A one-dimensional cluster A₄B with contact forces

The real line holds four bosons A of mass 3 and one particle B of mass 1. H = Σpᵢ²/2mᵢ + Σgᵢⱼδ(xᵢ − xⱼ) over ten pairs (ħ = 1), where g(AA) = −2 and g(AB) = −3. Is A₄B stable, and where is the bottom E of its spectrum?

Decimal bounds, including those on the margin of stability, are rounded outwards (lower ones down, upper ones up). Percentages come from the printed bounds.

A pair of reduced mass μ has the cusp exp(−κ|x|), with κ = −μg: κ(AA) = 2 × 3/2 = 3 and κ(AB) = 3 × 3/4 = 9/4. So A₂ is bound at −½ × 3 × 2 = −3 and AB is bound at −½ × 9/4 × 3 = −27/8.

Hall–Post: the internal kinetic energy is the sum of the pairs' relative ones with weights (mᵢ + mⱼ)/13, and each weight divides that pair's energy. That gives E ≥ −6 × 3/(6/13) − 4 × (27/8)/(4/13) = −663/8 = −82.8750.

Barta: E is at least the least Hψ/ψ of any positive ψ. The product ψ of the ten cusps cancels every δ, and decays in each gap at the rate a = Σκ of the pairs spanning it. With vᵢ = −∂ᵢ ln ψ/mᵢ, the three orderings up to reflection have
ordering | a | v | Hψ/ψ = −Σ½mv² | probability
AAAAB | 45/4, 33/2, 63/4, 9 | −15/4, −7/4, 1/4, 9/4, 9 | −675/32 − 147/32 − 3/32 − 243/32 − 81/2 = −591/8 | 11/24
AAABA | 45/4, 33/2, 63/4, 45/4 | −15/4, −7/4, 1/4, 9/2, 15/4 | −675/32 − 147/32 − 3/32 − 81/8 − 675/32 = −57 | 11/30
AABAA | 45/4, 33/2, 33/2, 45/4 | −15/4, −7/4, 0, 7/4, 15/4 | −675/32 − 147/32 − 147/32 − 675/32 = −411/8 | 7/40
The least value, in AAAAB, proves E ≥ −591/8 = −73.8750. The probabilities go as 1/Πa, halved for AABAA with no separate mirror image, and averaging gives E ≤ −255/4 = −63.7500.

The v need not be a gradient. Squaring ∂ᵢ + mᵢvᵢ proves E ≥ −max Σ½mv² whenever the separation speeds of two neighbours, before and after their exchange, add up to at least −2g: 4 for AA and 6 for AB. The optimum rounds to this, with v reversed and negated in mirror images.
ordering | v | Σ½mv²
AAAAB | −3.66, −1.66, 0.34, 2.34, 7.98 | 64.4538
AAABA | −3.89, −1.89, 0.11, 3.99, 4.35 | 64.41825
AABAA | −4.12, −2.12, 0, 2.12, 4.12 | 64.4064
In AAAAB, for instance, AA has 2 × 2 = 4 and AB has 5.64 + 0.36 = 6 with AAABA. Hence E ≥ −64.4538.

For an upper bound, let the rate in a gap depend freely on the two groups that it separates: a = 11.7 for A–A₃B, 8.2 for B–A₄, 17 for A₂–A₂B and 15.8 for AB–A₃.
ordering | probability | v | Σ½mv² | contacts Σga
AAAAB | 0.4935 | −3.9, −53/30, 0.4, 38/15, 8.2 | 70.98 | −23.4 − 34 − 31.6 − 24.6 = −113.6
AAABA | 0.3458 | −3.9, −53/30, 0.4, 4.1, 3.9 | 58.96 | −23.4 − 34 − 47.4 − 35.1 = −139.9
AABAA | 0.1607 | −3.9, −53/30, 0, 53/30, 3.9 | 54.99 | −23.4 − 51 − 51 − 23.4 = −148.8
The unrounded entries give E ≤ −64.0983, and sums of 3, 8 and 24 such functions, with identical particles told apart and then symmetrized, give −64.1533, −64.1851 and −64.1972 (9.1 s).

Against E ≤ −64.1972, relative gaps are 29% for Hall–Post, 15% for Barta and 0.37% for the unrounded v, whose bound is −64.4353 (8 ms). Uncertified, the optimum's multipliers (and the trial state) give probability 0.529 (0.505) to AAAAB, 0.324 (0.339) to AAABA and 0.147 (0.156) to AABAA, while ⟨δ⟩ is 5.87 (5.92) for AA and 4.87 (4.78) for AB.

The same bound on the fragments gives thresholds of at least −32.6324 for A + A₃B, −30 for B + A₄, at least −16.2751 for A₂ + A₂B and −123/8 for AB + A₃. So A₄B is stable, by at least 31.5648, or about 49% of |E|.